Exactly solvable pieces for the spin-1/2 Heisenberg model on the frustrated bilayer square lattice, J = (1, 2/3, 1/2)

Spins 1/2 sit on the infinite frustrated bilayer square lattice. Its 2D cell has two sites (A1, A2), and A1(1,0) is A1 shifted by (1,0) cells. Each cell's nine bonds form three symmetry classes:
class 1, J₁ = 1: A1–A1(1,0), A1–A1(0,1), A2–A2(1,0), A2–A2(0,1) (in a layer, making separate nets)
class 2, J₂ = 2/3: A1–A2 (rungs, making dimers)
class 3, J₃ = 1/2: A1–A2(1,0), A1–A2(−1,0), A1–A2(0,1), A1–A2(0,−1) (diagonals between the layers, making separate nets)
H = Σ J Sᵢ·Sⱼ counts each bond once, with ħ = 1. Bound the ground-state energy per site, e.

Decimal bounds are rounded outwards (lower ones down, upper ones up). Gaps and percentages come from the printed numbers.

Let cₖ be the mean of ⟨S·S⟩ over class k. The classes have 2, 1/2 and 2 bonds per site, so e = 2c₁ + (1/3)c₂ + c₃. An operator inequality on a small piece, averaged over its symmetry copies, constrains c₁, c₂ and c₃ in any state. Minimizing e under such constraints gives a lower bound. A piece's sites are numbered as listed, and a sum of spins shares its letter with its quantum number.

Single bonds allow −3/4 ≤ c₁, c₂, c₃ ≤ 1/4, so e ≥ −5/2, with the optimum c = (−3/4, −3/4, −3/4).

Stars.
(a) On the five-arm star {A1, A2, A1(1,0), A1(−1,0), A1(0,1), A1(0,−1)}, K = S₂+…+S₆ and T = S₁+K give S₁·K = (1/2)T(T+1) − (1/2)K(K+1) − 3/8, with minimum −7/4 at (K, T) = (5/2, 2) (next −5/4 at (3/2, 1), then −3/4 at (1/2, 0)). Its bonds 1–3, 1–4, 1–5, 1–6 (class 1) and 1–2 (class 2) give 4c₁ + c₂ ≥ −7/4, which the last optimum's −15/4 violates.
(b) On the eight-arm star {A1, A1(1,0), A1(−1,0), A1(0,1), A1(0,−1), A2(1,0), A2(−1,0), A2(0,1), A2(0,−1)}, K = S₂+…+S₉ and T = S₁+K give S₁·K = (1/2)T(T+1) − (1/2)K(K+1) − 3/8, with minimum −5/2 at (K, T) = (4, 7/2) (next −2 at (3, 5/2), then −3/2 at (2, 3/2)). Its bonds 1–2, 1–3, 1–4, 1–5 (class 1) and 1–6, 1–7, 1–8, 1–9 (class 3) give 4c₁ + 4c₃ ≥ −5/2, which the last optimum's −6 violates.
(c) On the nine-arm star {A1, A2, A1(1,0), A1(−1,0), A1(0,1), A1(0,−1), A2(1,0), A2(−1,0), A2(0,1), A2(0,−1)}, K = S₂+…+S₁₀ and T = S₁+K give S₁·K = (1/2)T(T+1) − (1/2)K(K+1) − 3/8, with minimum −11/4 at (K, T) = (9/2, 4) (next −9/4 at (7/2, 3), then −7/4 at (5/2, 2)). Its bonds 1–3, 1–4, 1–5, 1–6 (class 1), 1–2 (class 2) and 1–7, 1–8, 1–9, 1–10 (class 3) give 4c₁ + c₂ + 4c₃ ≥ −11/4, which the last optimum's −27/4 violates.
By (a), (b) and (c), e = (1/4)(4c₁ + c₂) + (1/6)(4c₁ + 4c₃) + (1/12)(4c₁ + c₂ + 4c₃) ≥ −7/16 − 5/12 − 11/48 = −13/12, now at c = (−3/8, −1/4, −1/4).

Simplices.
(d) On the triangle {A1, A2, A2(1,0)}, T = S₁+S₂+S₃ gives S₁·S₂ + S₁·S₃ + S₂·S₃ = (1/2)T(T+1) − 9/8, with minimum −3/4 at T = 1/2 (next 3/4 at 3/2). Its bonds 2–3 (class 1), 1–2 (class 2) and 1–3 (class 3) give c₁ + c₂ + c₃ ≥ −3/4, which the last optimum's −7/8 violates.
The new optimum also rests on a piece of an earlier kind.
(e) On the four-arm star {A1, A1(1,0), A1(−1,0), A1(0,1), A1(0,−1)}, K = S₂+S₃+S₄+S₅ and T = S₁+K give S₁·K = (1/2)T(T+1) − (1/2)K(K+1) − 3/8, with minimum −3/2 at (K, T) = (2, 3/2) (next −1 at (1, 1/2), then 0 at (0, 1/2)). Its four bonds of class 1 give 4c₁ ≥ −3/2, which the last optimum's −3/2 just meets.
By (e), (b) and (d), e = (1/4)(4c₁) + (1/6)(4c₁ + 4c₃) + (1/3)(c₁ + c₂ + c₃) ≥ −3/8 − 5/12 − 1/4 = −25/24, now at c = (−3/8, −1/8, −1/4).

Complete multipartite pieces gain nothing, as c = (−3/8, −1/8, −1/4) still satisfies all 9 inequalities kept for these pieces, which aren't listed here.

Pieces with weighted inner bonds.
(f) On the four-triangle windmill {A1, A1(1,0), A2(1,0), A1(−1,0), A2(−1,0), A1(0,1), A2(0,1), A1(0,−1), A2(0,−1)}, K = S₂+S₃, L = S₄+S₅, M = S₆+S₇, N = S₈+S₉, P = K+L+M+N and T = S₁+P give 2S₁·P + S₈·S₉ + S₆·S₇ + S₄·S₅ + S₂·S₃ = T(T+1) − P(P+1) + (1/2)N(N+1) + (1/2)M(M+1) + (1/2)L(L+1) + (1/2)K(K+1) − 15/4, with minimum −4 at (K, L, M, N, P, T) = (0, 0, 0, 1, 1, 1/2), (0, 0, 1, 1, 2, 3/2), (0, 1, 1, 1, 3, 5/2) and (1, 1, 1, 1, 4, 7/2) (next −3), up to swapping like groups of sites. Its four class-1, four class-2 and four class-3 bonds, counted with their weights, give 8c₁ + 4c₂ + 8c₃ ≥ −4, which the last optimum's −11/2 violates.
By (e), (b) and (f), e = (1/4)(4c₁) + (1/12)(4c₁ + 4c₃) + (1/12)(8c₁ + 4c₂ + 8c₃) ≥ −3/8 − 5/24 − 1/3 = −11/12, now at c = (−3/8, 1/4, −1/4).

Trial states give upper bounds.
Put the whole cell up, reversing with each step along the first or second axis. Then 4 of 4, 0 of 1 and 4 of 4 bonds are antiparallel, so c = (−1/4, 1/4, −1/4) and e ≤ −2/3 < −0.6666.
On each antiparallel bond of class 1, with i up and j down, now apply exp(−2iθ SˣᵢSʸⱼ), and write s = sin θ, u = cos θ. These gates commute, and a partner of spin S shortens a site's mean spin by u^(2S). Summing 2S over a site's partners gives m = 4. With g = uᵐ⁻¹, a gated bond's ⟨S·S⟩ is multiplied by gᵢgⱼ + s(gᵢ + gⱼ), and any other's by u^(2S) for each partner that its ends don't share:
  c₁ = −(1/4)u⁶ − (1/2)su³
  c₂ = (1/4)u⁸
  c₃ = −(1/4)u⁸
At s = 0.21, c ≈ (−0.3165, 0.2087, −0.2087) and e ≤ −0.7721.

Each row keeps the pieces above it, except in the last column. Gaps run from the exact fractions above to the −0.7721 of the gated state, relative to its magnitude.
pieces added | inequalities kept for these pieces (the strongest for each left side) | e ≥ | gap | e ≥ from these and single bonds
single bonds | 6 | −2.5000 | 224% | −2.5000
stars | 19 | −1.0834 | 40% | −1.0834
simplices | 1 | −1.0417 | 35% | −1.6667
complete multipartite pieces | 9 | −1.0417 | 35% | −1.2917
pieces with weighted inner bonds | 91 | −0.9167 | 19% | −0.9480
The last column also rests on:
  2c₁ + 2c₂ ≥ −2, from equal weights on the square {A1, A2(1,0), A2, A1(1,0)} (opposite corners first)
  4c₁ ≥ −2, from equal weights on the square {A1, A1(1,1), A1(1,0), A1(0,1)} (opposite corners first)
  8c₁ + 8c₃ ≥ −5, from equal weights on the complete bipartite graph of 2 + 8 sites {A1, A2, A1(1,0), A1(−1,0), A1(0,1), A1(0,−1), A2(1,0), A2(−1,0), A2(0,1), A2(0,−1)}
  20c₁ + 5c₂ + 4c₃ ≥ −31/4, from weights 5 (1–2, 1–3, 1–4, 1–5, 1–6) and 1 (2–3, 2–4, 2–5, 2–6) on the 6-site piece {A1, A2, A1(1,0), A1(−1,0), A1(0,1), A1(0,−1)}
  for simplices, e = c₁ + (2/3)(−c₂) + (c₁ + c₂ + c₃) ≥ −3/4 − 1/6 − 3/4 = −5/3
  for complete multipartite pieces, e = (1/6)(2c₁ + 2c₂) + (1/6)(4c₁) + (1/8)(8c₁ + 8c₃) ≥ −1/3 − 1/3 − 5/8 = −31/24
  for pieces with weighted inner bonds, e = (17/48)(−c₂) + (1/16)(20c₁ + 5c₂ + 4c₃) + (3/32)(8c₁ + 4c₂ + 8c₃) ≥ −17/192 − 31/64 − 3/8 = −91/96
Of the inequalities kept in all rows together, 110 aren't printed above, as no bound in the table needs them.

So −0.9167 ≤ e ≤ −0.7721. The gated state leaves slack 0.2340 in (e), 0.3992 in (b) and 0.6332 in (f). Multiplied by 1/4, 1/12 and 1/12, that is 40.5%, 23.0% and 36.5% of the gap of 0.1446. With e ≤ −0.7721, single bonds and the lettered inequalities force −0.375 ≤ c₁ ≤ −0.230; c₂ ≥ −0.397; −0.395 ≤ c₃ ≤ 0.062.

Varying J₃ alone also uses:
  4c₃ ≥ −3/2, from equal weights on the four-arm star {A1, A2(1,0), A2(−1,0), A2(0,1), A2(0,−1)}
  20c₁ + 5c₂ + 4c₃ ≥ −31/4, as above
The bound is then a broken line:
J₃ | optimal c | e ≥
0 to 2/15 | (−3/8, −1/4, 1/4) | −5/6 + (1/2)J₃
2/15 to 1/3 | (−3/8, 1/12, −1/6) | −13/18 − (1/3)J₃
1/3 to 1 | (−3/8, 1/4, −1/4) | −2/3 − (1/2)J₃
1 to 2 | (−1/4, 1/4, −3/8) | −5/12 − (3/4)J₃